Local energies for the transverse-field Ising model on a tree of five sites

The bonds ⟨ij⟩ are 1–2, 2–3, 2–4, 4–5. With Pauli matrices, H = Σ J ZᵢZⱼ − Σ h Xᵢ. Enclose the lowest eigenvalue E₀ for
  (a) J = 1; h = 1
  (b) J = 1; h = 4

Bounds are rounded outwards (lower ones down, upper ones up). Percentages come from the rounded numbers as printed.

(a) No off-diagonal element is positive, so by Perron–Frobenius some ground state is nonnegative and has every symmetry. Up to the site permutation (1 3), and flipping all spins, the amplitudes (with their weights) are ψ₁ on ↑↑↑↑↑ (2), ψ₂ on ↓↑↑↑↑ (4), ψ₃ on ↑↓↑↑↑ (2), ψ₄ on ↑↑↑↓↑ (2), ψ₅ on ↑↑↑↑↓ (2), ψ₆ on ↓↓↑↑↑ (4), ψ₇ on ↓↑↓↑↑ (2), ψ₈ on ↓↑↑↓↑ (4), ψ₉ on ↓↑↑↑↓ (4), ψ₁₀ on ↑↓↑↓↑ (2), ψ₁₁ on ↑↓↑↑↓ (2), ψ₁₂ on ↑↑↑↓↓ (2). The weight w counts the configurations that share an amplitude. H is symmetric for the squared norm Σ wψ², and ⟨H⟩ = Σ wψ(Hψ)/Σ wψ². On the amplitudes, H acts as
  (Hψ)₁ = 4ψ₁ − 2ψ₂ − ψ₃ − ψ₄ − ψ₅
  (Hψ)₂ = −ψ₁ + 2ψ₂ − ψ₆ − ψ₇ − ψ₈ − ψ₉
  (Hψ)₃ = −ψ₁ − 2ψ₃ − 2ψ₆ − ψ₁₀ − ψ₁₁
  (Hψ)₄ = −ψ₁ − 2ψ₈ − ψ₁₀ − ψ₁₂
  (Hψ)₅ = −ψ₁ + 2ψ₅ − 2ψ₉ − ψ₁₁ − ψ₁₂
  (Hψ)₆ = −ψ₂ − ψ₃ − ψ₈ − ψ₉ − ψ₁₂
  (Hψ)₇ = −2ψ₂ − ψ₁₀ − ψ₁₁ − ψ₁₂
  (Hψ)₈ = −ψ₂ − ψ₄ − ψ₆ − 2ψ₈ − ψ₉ − ψ₁₁
  (Hψ)₉ = −ψ₂ − ψ₅ − ψ₆ − ψ₈ − ψ₁₀
  (Hψ)₁₀ = −ψ₃ − ψ₄ − ψ₇ − 2ψ₉ − 2ψ₁₀
  (Hψ)₁₁ = −ψ₃ − ψ₅ − ψ₇ − 2ψ₈ − 4ψ₁₁
  (Hψ)₁₂ = −ψ₄ − ψ₅ − 2ψ₆ − ψ₇ + 2ψ₁₂
The row sums are −1, −3, −7, −5, −3, −5, −5, −7, −5, −7, −9, −3, so E₀ ≥ −9 (Gershgorin).

For any positive ψ, the lowest level is a weighted average of the entry-by-entry ratios Hψ/ψ, as the overlap of ψ with that nonnegative ground state shows. So the least ratio is a lower bound (Barta), while ⟨H⟩ is an upper bound. ψ = (2, 2, 4, 2, 2, 2, 3, 3, 2, 3, 6, 2) gives Hψ = (−4, −8, −23, −13, −10, −13, −15, −20, −12, −19, −39, −7), with ratios of about −2, −4, −5.75, −6.5, −5, −6.5, −5, −6.67, −6, −6.33, −6.5, −3.5. The least gives E₀ ≥ −20/3 ≥ −6.6667, and ⟨H⟩ = (−16 − 64 − 184 − 52 − 40 − 104 − 90 − 240 − 96 − 114 − 468 − 28)/(8 + 16 + 32 + 8 + 8 + 16 + 18 + 36 + 16 + 18 + 72 + 8) = −187/32 ≤ −5.8437.

ψ = (3, 4, 11, 6, 5, 6, 7, 10, 6, 9, 20, 4) gives Hψ = (−18, −24, −66, −36, −29, −35, −41, −62, −34, −54, −123, −22), with ratios of about −6, −6, −6, −6, −5.8, −5.83, −5.86, −6.2, −5.67, −6, −6.15, −5.5. The least gives E₀ ≥ −31/5 = −6.2, and ⟨H⟩ = (−108 − 384 − 1452 − 432 − 290 − 840 − 574 − 2480 − 816 − 972 − 4920 − 176)/(18 + 64 + 242 + 72 + 50 + 144 + 98 + 400 + 144 + 162 + 800 + 32) = −6722/1113 ≤ −6.0395.

Hence −6.2 ≤ E₀ ≤ −6.0395, a gap of 7.9% of the trial energy's depth below the best unsymmetrized configuration (at −4). Numerically (uncertified) E₀ ≈ −6.0471, so the lower bound has 95% of the slack.

(b) Now
  (Hψ)₁ = 4ψ₁ − 8ψ₂ − 4ψ₃ − 4ψ₄ − 4ψ₅
  (Hψ)₂ = −4ψ₁ + 2ψ₂ − 4ψ₆ − 4ψ₇ − 4ψ₈ − 4ψ₉
  (Hψ)₃ = −4ψ₁ − 2ψ₃ − 8ψ₆ − 4ψ₁₀ − 4ψ₁₁
  (Hψ)₄ = −4ψ₁ − 8ψ₈ − 4ψ₁₀ − 4ψ₁₂
  (Hψ)₅ = −4ψ₁ + 2ψ₅ − 8ψ₉ − 4ψ₁₁ − 4ψ₁₂
  (Hψ)₆ = −4ψ₂ − 4ψ₃ − 4ψ₈ − 4ψ₉ − 4ψ₁₂
  (Hψ)₇ = −8ψ₂ − 4ψ₁₀ − 4ψ₁₁ − 4ψ₁₂
  (Hψ)₈ = −4ψ₂ − 4ψ₄ − 4ψ₆ − 2ψ₈ − 4ψ₉ − 4ψ₁₁
  (Hψ)₉ = −4ψ₂ − 4ψ₅ − 4ψ₆ − 4ψ₈ − 4ψ₁₀
  (Hψ)₁₀ = −4ψ₃ − 4ψ₄ − 4ψ₇ − 8ψ₉ − 2ψ₁₀
  (Hψ)₁₁ = −4ψ₃ − 4ψ₅ − 4ψ₇ − 8ψ₈ − 4ψ₁₁
  (Hψ)₁₂ = −4ψ₄ − 4ψ₅ − 8ψ₆ − 4ψ₇ + 2ψ₁₂
The row sums are −16, −18, −22, −20, −18, −20, −20, −22, −20, −22, −24, −18, so E₀ ≥ −24.

ψ = (4, 4, 5, 5, 4, 4, 5, 5, 4, 5, 6, 4) gives Hψ = (−72, −80, −102, −92, −80, −88, −92, −102, −88, −102, −120, −80), with ratios −18, −20, −20.4, −18.4, −20, −22, −18.4, −20.4, −22, −20.4, −20, −20. The least gives E₀ ≥ −22, and ⟨H⟩ = (−576 − 1280 − 1020 − 920 − 640 − 1408 − 920 − 2040 − 1408 − 1020 − 1440 − 640)/(32 + 64 + 50 + 50 + 32 + 64 + 50 + 100 + 64 + 50 + 72 + 32) = −3328/165 ≤ −20.1696.

ψ = (10, 11, 14, 13, 11, 12, 13, 14, 12, 14, 16, 11) gives Hψ = (−200, −222, −284, −252, −222, −248, −252, −284, −248, −284, −328, −222), with ratios of about −20, −20.18, −20.29, −19.38, −20.18, −20.67, −19.38, −20.29, −20.67, −20.29, −20.5, −20.18. The least gives E₀ ≥ −62/3 ≥ −20.6667, and ⟨H⟩ = (−4000 − 9768 − 7952 − 6552 − 4884 − 11904 − 6552 − 15904 − 11904 − 7952 − 10496 − 4884)/(200 + 484 + 392 + 338 + 242 + 576 + 338 + 784 + 576 + 392 + 512 + 242) ≤ −20.2427.

Hence −20.6667 ≤ E₀ ≤ −20.2427, a gap of 2.6% of the trial energy's depth below the best unsymmetrized configuration (at −4). Numerically E₀ ≈ −20.2510, so the lower bound has 98% of the slack.